Is there a gap in a qutrit chain with the moves 01 ↔ 10 and 11 ↔ 20?

Each site of an infinite chain has the states |0⟩, |1⟩, |2⟩, and H = Σhᵢ, where hᵢ acts on 2 consecutive sites as P₁ + P₂ + P₃, with orthogonal projectors on
P₁: |01⟩ − |10⟩
P₂: |11⟩ − 3|20⟩
P₃: the span of |21⟩, |22⟩
Bound Δ, the infimum of the positive spectrum over all finite defects and domain walls between zero-energy states.

Lower bounds on the levels εₘ are rounded down.

The moves conserve the count N(1) + 2N(2). Up to period 3, the repeating pattern on which no term acts is 0.

On 3 sites, h₁+h₂ splits the strings on which it acts into connected classes:
001 010 100: [[1,−1,0], [−1,2,−1], [0,−1,1]]/2, eigenvalues 0, 1/2, 3/2
011 020 101 110 200: [[6,−3,−5,0,0], [−3,9,0,0,0], [−5,0,10,−5,0], [0,0,−5,6,−3], [0,0,0,−3,9]]/10, characteristic polynomial x(20x² − 30x + 9)(20x² − 50x + 29), eigenvalues 0, (15 − 3√5)/20, (25 − 3√5)/20, (15 + 3√5)/20, (25 + 3√5)/20
012 102 (and 1 more with this spectrum): [[1,−1], [−1,1]]/2, eigenvalues 0, 1
021 (and 4 more with this spectrum): 1
111 120 201 210: [[2,−3,−3,0], [−3,9,0,0], [−3,0,14,−5], [0,0,−5,15]]/10, characteristic polynomial 200x⁴ − 800x³ + 1008x² − 416x + 9, eigenvalues 0.0229, 0.928, 1.07, 1.98
211 220: [[11,−3], [−3,19]]/10, eigenvalues 1, 2
221 (and 1 more with this spectrum): 2

Lower bounds. Let εₘ be the least nonzero level of m consecutive terms with open ends. Terms more than 1 apart commute, so their products are ≥ 0, and ‖h‖ ≤ 1. Squaring the block and adding its translates, as Knabe did, then gives Δ ≥ (mεₘ − 1)/(m − 1), which no length below makes positive. A semidefinite program also looks for a γ for which H² − γH splits into positive m-term pieces and positive distant products, so Δ ≥ γ.
m | largest matrix | εₘ ≥ | in the class of | unknowns in the program | γ | seconds
2 | 5 | 0.0228 | 111 | 4 | fails (≈ −0.31) | 0.02
3 | 12 | 0.0121 | 0111 | 35 | fails (≈ −0.034) | 0.06
4 | 30 | 0.00751 | 00111 | 235 | fails (≈ −0.0086) | 0.1
5 | 76 | 0.00508 | 000111 | – | not run | 0.09
6 | 196 | 0.00366 | 0000111 | – | not run | 0.2

Upper bounds. H maps a finite defect in such patterns only to other shapes and positions of it, and any positive level among these is at least Δ (z is the Bloch phase per step, tried at ±1). A search of hundreds of defects for low levels gave this example:
- …000 1 000… only hops, in steps of 1. On it 2H = 2 − z − z⁻¹. Its rank is 0 at z = 1 but 1 at z = −1. So a band rises continuously from zero, as about 0.50 times the squared change in wave number.

Hence Δ = 0, and no block of any length could give a positive bound.